Magnetization steps of spins 3/2 on a pair of butterflies sharing a body site

All 7 sites have spin s = 3/2. H = Σ J Sᵢ·Sⱼ over 10 bonds:
J = 1 on 1–2, 1–4, 1–5, 2–3, 2–4, 2–5, 2–6, 2–7, 3–6, 3–7
Bound the lowest energy E(S) of each total spin. With M the total Sᶻ, which M are provably the ground state's in H − hM?

Bounds on E(S) are rounded outwards (lower ones down, upper ones up). Gaps, steps and percentages come from the printed numbers.

The polarized state has E(21/2) = 10×2.25 = 22.5. A magnon Σ uᵢS⁻ᵢ lowers this by ε if εuᵢ = Σⱼ J sⱼ(uᵢ − uⱼ). Here Σⱼ J sⱼ is 4.5 on {1,3}, 9 on {2} and 3 on {4,5,6,7}, which leads to ε(ε − 3/2)(ε − 3)²(ε − 6)²(ε − 21/2) = 0. The largest ε is 10.5. With each spin split into 2s spins 1/2, magnons are bosons whose hard cores and SᶻSᶻ repulsion (J > 0) only raise the energy, so E(21/2 − k) ≥ 22.5 − 10.5k, and ε is the saturation field. A mode with this ε has u = 1 on {1,3…7} and −6 on {2}.

For S = 15/2, split H − (257/32)M into solvable pieces, whose minima add up to a lower bound. S(A) sums the spins on the sites A, and a ⊗ b → c gives the sizes of two spins and of their sum. M′ is a piece's own M:
  (7/32) S₁·S₄ − (21/32)M′ is least at 3/2 ⊗ 3/2 → 2: (7/32)×(−3/4) − (21/32)×2 = −189/128; likewise S₁·S₅, S₃·S₆ and S₃·S₇
  (9/16) S₁·S(4,5) − (81/32)M′ is least at 3/2 ⊗ 3 → 7/2: (9/16)×0 − (81/32)×(7/2) = −567/64; likewise S₃·S(6,7)
  (1/32) S₂·S(1,3,4,5) − (11/64)M′ is least at 3/2 ⊗ 6 → 9/2: (1/32)×(−21/2) − (11/64)×(9/2) = −141/128; likewise S₂·S(1,3,6,7)
  (1/4) S₂·S(1,4,5,6) − (11/8)M′ is least at 3/2 ⊗ 6 → 9/2: (1/4)×(−21/2) − (11/8)×(9/2) = −141/16; likewise S₂·S(1,4,5,7), S₂·S(3,4,6,7) and S₂·S(3,5,6,7)
  (7/64) S(1,2,4)² − (35/64)M′ is least at spin 3/2: (7/64)×(15/4) − (35/64)×(3/2) = −105/256; likewise S(1,2,5)², S(2,3,6)² and S(2,3,7)²
Bonds in several pieces get their full J: 2×1/4 + 2×7/32 + 2×1/32 = 1 on 1–2; 9/16 + 2×7/32 = 1 on 1–4; 3×1/4 + 7/32 + 1/32 = 1 on 2–4 (and bonds equivalent by symmetry). The pieces' fields total 81/32 + 2×11/8 + 2×21/32 + 2×35/64 + 2×11/64 = 257/32 on 1, 3; 4×11/8 + 4×35/64 + 2×11/64 = 257/32 on 2; 81/32 + 3×11/8 + 21/32 + 35/64 + 11/64 = 257/32 on 4, 5, 6, 7. Subtract the squares' s(s+1) terms, 315/64. The sum is −4×189/128 − 2×567/64 − 2×141/128 − 4×141/16 − 4×105/256 − 315/64 = −4329/64, so at M = S, E(S) ≥ −4329/64 + (257/32)S.

A moment bound minimizes ⟨H⟩ requiring only ⟨O†O⟩ ≥ 0 for spin polynomials O of a given degree (at degree 3, scalars and vectors on connected sites), and that S² acts as S(S+1) in the moments used. From degree 2 it also uses two facts about a sector's lowest state: ⟨[H, Sᵢ·Sⱼ×Sₖ]⟩ = 0, and ⟨[O, [H, O]]⟩ ≥ 0 for O = Σ c Sᵢ·Sⱼ. At S = 15/2 the sizes are 7 (<0.1 s), 61 (<0.1 s) and 219 (0.3 s) moments. Certified bounds on E(S), with the pieces retuned for each S:
S | multiplets | magnons ≥ | pieces ≥ | degree 1 ≥ | degree 2 ≥ | degree 3 ≥ | trial ≤
19/2 | 6 | 12.000 | 11.062 | −4.501 | 11.999 | 11.999 | 12.000
17/2 | 21 | 1.500 | 1.000 | −10.076 | 2.499 | 2.499 | 2.501
15/2 | 56 | −9.000 | −7.407 | −13.356 | −6.001 | −6.001 | −5.999
13/2 | 119 | −19.500 | −12.000 | −16.136 | −9.273 | −9.019 | −8.999
11/2 | 210 | −30.000 | −15.657 | −18.415 | −12.030 | −12.001 | −11.999
9/2 | 315 | −40.500 | −18.616 | −20.192 | −14.281 | −14.251 | −13.999
7/2 | 400 | −51.000 | −20.500 | −21.468 | −16.030 | −16.001 | −15.999
5/2 | 426 | −61.500 | −21.572 | −22.240 | −17.277 | −17.213 | −16.999
3/2 | 364 | −72.000 | −21.750 | −22.501 | −18.001 | −18.001 | −17.999
1/2 | 210 | −82.500 | −21.750 | −20.428 | −16.501 | −16.501 | −16.499

Relative to the spectrum's width, about 22.5 + 17.999 = 40.499, the worst gaps to the trial energies are 163% for magnons (at S = 1/2), 13% for pieces (at S = 1/2), 41% for degree 1 (at S = 19/2), 0.70% for degree 2 (at S = 9/2) and 0.62% for degree 3 (at S = 9/2).

M = S is lowest wherever its trial energy − hS is below the lower bound − hS′ of every other spin S′. That proves these steps below saturation:
  M = 3/2 between h = 0 and −17.213 + 17.999 = 0.786
  M = 7/2 between h = −15.999 + 17.213 = 1.214 and −14.251 + 15.999 = 1.748
  M = 11/2 between h = −11.999 + 14.251 = 2.252 and −9.019 + 11.999 = 2.98
  M = 15/2 between h = −5.999 + 9.019 = 3.02 and 2.499 + 5.999 = 8.498
  M = 17/2 between h = 2.501 + 6.001 = 8.502 and 12 − 2.501 = 9.499
  M = 19/2 between h = 12 − 2.499 = 9.501 and 22.5 − 12 = 10.5
The widest of these, at 5/7 of the full M, spans 52% of the saturation field. With the upper and lower bounds swapped, the same test shows that S = 1/2 is never lowest at any h ≥ 0. The table leaves M = 5/2, 9/2 and 13/2 undecided.